Proving Temple's hypothesis for ¹A₁, ³B₂ and ¹B₂ in LiH₂³⁺ (isosceles triangle with apex angle 120°, R = 0.8 bohr)

Two electrons move in the continuum around fixed nuclei: H(1) and H(2) are each a distance R from Li, at an angle of 120°, where R = 0.8. In atomic units Ĥ = h₁ + h₂ + 1/r₁₂, with h = −∇²/2 − 1/r_H(1) − 3/r_Li − 1/r_H(2). Energies omit the nuclear repulsion, 2·3/0.8 + 1/1.386 ≈ 8.222. The point group is C2v, with H(1) at (0, 0.69, −0.24), Li at (0, 0, 0.16) and H(2) at (0, −0.69, −0.24). In each of the sectors ¹A₁ (totally symmetric), ³B₂ (transforming like y) and ¹B₂, the levels are E₀ ≤ E₁ ≤ …, with each multiplet counted once. How much repulsion must a bound on E₁ keep for Temple's inequality to bound E₀?

Bounds are rounded outwards (lower ones and ρ down, upper ones up). Gaps and widths come from the printed numbers, and the gaps are rounded up.

For a normalized ψ of K symmetrized correlated Gaussians, λ = ⟨Ĥ⟩ is an upper bound and r = (Ĥ − λ)ψ is the residual. If λ < ρ ≤ E₁, then (Ĥ − E₀)(Ĥ − ρ) ≥ 0, which gives Temple's E₀ ≥ λ − ‖r‖²/(ρ − λ). Even with half its kinetic energy, h is certified to stay above −11.8. So with T the electrons' kinetic energy and any s > 0, Ĥ + c ≥ (T + s)/2 for c = 23.6 + s/2. Dividing the product by Ĥ + c discounts the residual's short wavelengths, and gives the weighted bound E₀ ≥ λ − μ(ρ + c)/(ρ − λ) for a certified μ ≥ 2⟨r|(T + s)⁻¹|r⟩. Both norms are rounded up far enough to cover the rounding of λ.

The states of h below −0.62 are counted by the eigenvalues above 1 of its Birman–Schwinger kernel. Expanding that in 1950 Sturmians, with a bound on the rest, shows that eigenvalue number 31 is at most 0.917, so there are only 30: 13×a₁ + 7×b₂ + 7×b₁ + 3×a₂. Gaussian orbitals |i⟩ approximate those, and 6×a₁ + 3×b₁ + 3×b₂ + a₂ more, marked °, allow for correlation. Bounds on their residuals prove h ≥ Σ eᵢ|i⟩⟨i| − 0.62(1 − P), where P projects on all 43. These are the main ones used below, with their radius about the centre of charge, their mean inverse distance from each kind of centre (which shows where they sit) and their e:

orbital | √⟨r²⟩ | ⟨1/r_H(1)⟩ | ⟨1/r_Li⟩ | e
1a₁ | 0.564 | 1.28 | 3.04 | −6.996
1b₂ | 1.15 | 1.28 | 1.10 | −3.206
2a₁ | 1.23 | 1.03 | 1.16 | −2.897
3a₁ | 1.7 | 0.68 | 0.97 | −2.343
4a₁ | 2.2 | 0.65 | 0.59 | −1.480
2b₂ | 2.2 | 0.58 | 0.57 | −1.429
3b₂ | 2.7 | 0.53 | 0.51 | −1.370
6a₁ | 2.8 | 0.47 | 0.52 | −1.306
4b₂ | 4.2 | 0.33 | 0.32 | −0.798
7b₂ | 5.0 | 0.30 | 0.29 | −0.769
12a₁ | 5.1 | 0.28 | 0.30 | −0.745
15a₁° | 2.8 | 0.79 | 0.85 | −0.174
8b₂° | 2.5 | 0.93 | 0.93 | −0.163
9b₂° | 2.2 | 1.37 | 0.98 | −0.072

Without repulsion a configuration has its bare energy, the sum of its e. A state with an electron outside P is only known to lie above −6.996 − 0.62 = −7.616, a ceiling on every bound from these orbitals. Bazley's projection restores part of the repulsion: by Cauchy–Schwarz, 1/r₁₂ is at least the operator that is (Q r₁₂ Q)⁻¹ on a set Q of configurations and 0 elsewhere, so that replacement lowers every level. A bound is set either by an eigenvalue of the matrix inside Q or by something left outside. Q starts from the lowest two configurations. Each later step adds the lowest one outside if that holds the bound down, and otherwise the one that gains most at that step. The first few give a certificate: with their bare energies D on a diagonal and a rounded matrix M ≥ Q r₁₂ Q, completing squares in D + M⁻¹ − x leaves as many negative ones as there are eigenvalues below x. That is done with the exact M⁻¹ and shown rounded, without terms under 0.0005, and rounding M and x can leave it a little below the table's row for the same configurations. The conclusions use each table's last row, and not these short certificates. Each table also shows how far below λ the two bounds on E₀ fall with that ρ, rounded up.

¹A₁ has 19·20/2 (a₁⊗a₁) + 10·11/2 (b₂⊗b₂) + 10·11/2 (b₁⊗b₁) + 4·5/2 (a₂⊗a₂) = 310 configurations. With K = 256 (86 s), λ = −12.20761827, ‖r‖² = 0.270, s = 5, c = 26.1 and μ = 9.15×10⁻⁷.

added to Q | its bare energy | ρ set by | ρ | ρ − λ | Temple gap | weighted gap
nothing |  | 1a₁ 2a₁ | −9.893 | 2.31461827 | 0.117 | 0.00000641
(1a₁)² | −6.996 − 6.996 = −13.992 | 1a₁ 2a₁ | −9.893 | 2.31461827 | 0.117 | 0.00000641
1a₁ 2a₁ | −6.996 − 2.897 = −9.893 | 1a₁ 3a₁ | −9.339 | 2.86861827 | 0.0942 | 0.00000535
1a₁ 3a₁ | −6.996 − 2.343 = −9.339 | Q's matrix | −9.043 | 3.16461827 | 0.0854 | 0.00000494
1a₁ 6a₁ | −6.996 − 1.306 = −8.302 | Q's matrix | −9.021 | 3.18661827 | 0.0848 | 0.00000491
1a₁ 15a₁° | −6.996 − 0.174 = −7.170 | Q's matrix | −9.010 | 3.19761827 | 0.0845 | 0.00000490
1a₁ 12a₁ | −6.996 − 0.745 = −7.741 | Q's matrix | −8.999 | 3.20861827 | 0.0842 | 0.00000488
all 310 |  | Q's matrix | −8.901 | 3.30661827 | 0.0817 | 0.00000476

Dropping the repulsion already gives ρ > λ. For the first three, with x = −9.044:

rows of M | rows of M⁻¹, to four decimals | diagonal of D + M⁻¹ − x
0.705  −0.130  −0.186 | 1.4895  0.1459  0.1675 | −3.4585
−0.130  1.209  0.103 | 0.1459  0.8461  −0.0384 | −0.0029
−0.186  0.103  1.564 | 0.1675  −0.0384  0.6618 | 0.3668

The quadratic form is about −3.458(v₁ − 0.042v₂ − 0.048v₃)² + 0.375(v₃ − 0.083v₂)² + 0.0006v₂². Outside Q nothing is below 1a₁ 4a₁ at −8.476, so E₁ ≥ −9.044, against the table's −9.043.

³B₂ has 19·10 (a₁⊗b₂) + 10·4 (b₁⊗a₂) = 230 configurations. With K = 256 (78 s), λ = −9.3121392, ‖r‖² = 0.222, s = 5, c = 26.1 and μ = 2.66×10⁻⁶.

added to Q | its bare energy | ρ set by | ρ | ρ − λ | Temple gap | weighted gap
nothing |  | 1a₁ 2b₂ | −8.425 | 0.8871392 | 0.251 | 0.0000530
1a₁ 1b₂ | −6.996 − 3.206 = −10.202 | 1a₁ 2b₂ | −8.425 | 0.8871392 | 0.251 | 0.0000530
1a₁ 2b₂ | −6.996 − 1.429 = −8.425 | 1a₁ 3b₂ | −8.366 | 0.9461392 | 0.235 | 0.0000499
1a₁ 3b₂ | −6.996 − 1.370 = −8.366 | Q's matrix | −7.979 | 1.3331392 | 0.167 | 0.0000362
1a₁ 7b₂ | −6.996 − 0.769 = −7.765 | Q's matrix | −7.971 | 1.3411392 | 0.166 | 0.0000360
1a₁ 9b₂° | −6.996 − 0.072 = −7.068 | Q's matrix | −7.963 | 1.3491392 | 0.165 | 0.0000358
1a₁ 8b₂° | −6.996 − 0.163 = −7.159 | Q's matrix | −7.958 | 1.3541392 | 0.164 | 0.0000357
all 230 |  | Q's matrix | −7.943 | 1.3691392 | 0.163 | 0.0000353

Dropping the repulsion already gives ρ > λ. For the first three, with x = −7.98:

rows of M | rows of M⁻¹, to four decimals | diagonal of D + M⁻¹ − x
1.269  −0.035  −0.283 | 0.8075  0.0101  0.0862 | −1.4145
−0.035  2.112  0.081 | 0.0101  0.4742  −0.0135 | 0.0292
−0.283  0.081  2.642 | 0.0862  −0.0135  0.3881 | 0.0021

The quadratic form is about −1.414(v₁ − 0.007v₂ − 0.061v₃)² + 0.0292(v₂ − 0.439v₃)² + 0.0018v₃². Outside Q nothing is below 1a₁ 4b₂ at −7.794, so E₁ ≥ −7.98, against the table's −7.979.

¹B₂ has 19·10 (a₁⊗b₂) + 10·4 (b₁⊗a₂) = 230 configurations. With K = 256 (88 s), λ = −9.1162269, ‖r‖² = 0.249, s = 5, c = 26.1 and μ = 3.50×10⁻⁶.

added to Q | its bare energy | ρ set by | ρ | ρ − λ | Temple gap | weighted gap
nothing |  | 1a₁ 2b₂ | −8.425 | 0.6912269 | 0.361 | 0.0000895
1a₁ 1b₂ | −6.996 − 3.206 = −10.202 | 1a₁ 2b₂ | −8.425 | 0.6912269 | 0.361 | 0.0000895
1a₁ 2b₂ | −6.996 − 1.429 = −8.425 | 1a₁ 3b₂ | −8.366 | 0.7502269 | 0.332 | 0.0000828
1a₁ 3b₂ | −6.996 − 1.370 = −8.366 | Q's matrix | −7.967 | 1.1492269 | 0.217 | 0.0000553
1a₁ 9b₂° | −6.996 − 0.072 = −7.068 | Q's matrix | −7.958 | 1.1582269 | 0.215 | 0.0000549
1a₁ 7b₂ | −6.996 − 0.769 = −7.765 | Q's matrix | −7.948 | 1.1682269 | 0.214 | 0.0000544
1a₁ 4b₂ | −6.996 − 0.798 = −7.794 | Q's matrix | −7.945 | 1.1712269 | 0.213 | 0.0000543
all 230 |  | Q's matrix | −7.926 | 1.1902269 | 0.210 | 0.0000535

Dropping the repulsion already gives ρ > λ. For the first three, with x = −7.968:

rows of M | rows of M⁻¹, to four decimals | diagonal of D + M⁻¹ − x
1.095  −0.034  −0.337 | 0.9511  0.0106  0.1218 | −1.2829
−0.034  2.108  0.082 | 0.0106  0.4751  −0.0135 | 0.0181
−0.337  0.082  2.624 | 0.1218  −0.0135  0.3972 | −0.0008

The quadratic form is about −1.283(v₁ − 0.008v₂ − 0.095v₃)² + 0.0182(v₂ − 0.687v₃)² + 0.0022v₃². Outside Q nothing is below 1a₁ 4b₂ at −7.794, so E₁ ≥ −7.968, against the table's −7.967.

Below, E₀ is enclosed by λ and the smallest gap. Separate Ritz calculations bound E₁ from above. The width of E₀'s enclosure is given relative to the ionization energy (the ion's ground energy, from a separate trial function, less this level's upper bound: −6.995 + 12.207 = 5.212 for ¹A₁, −6.995 + 9.312 = 2.317 for ³B₂, −6.995 + 9.116 = 2.121 for ¹B₂).

sector | leading configurations of E₀ → E₁ (uncertified) | E₀ | width | E₁ | E₁ − E₀
¹A₁ | (1a₁)² (97%) → 1a₁ 2a₁ (92%) | [−12.20762303, −12.20761827] | 0.000091% | [−8.901, −8.862] | [3.306, 3.346]
³B₂ | 1a₁ 1b₂ (98%) → 1a₁ 3b₂ (70%) | [−9.3121745, −9.3121392] | 0.0015% | [−7.943, −7.931] | [1.369, 1.382]
¹B₂ | 1a₁ 1b₂ (95%) → 1a₁ 2b₂ (79%) | [−9.1162804, −9.1162269] | 0.0025% | [−7.926, −7.909] | [1.190, 1.208]

The second Ritz value of ψ's Gaussians, −8.812 in ¹A₁, −7.919 in ³B₂ and −7.888 in ¹B₂, is above E₁ and would be a false ρ. The lowest triplet is ³B₂, as the same methods give ³A₁ ≥ −9.068, ³B₁ ≥ −8.799 and ³A₂ ≥ −7.900.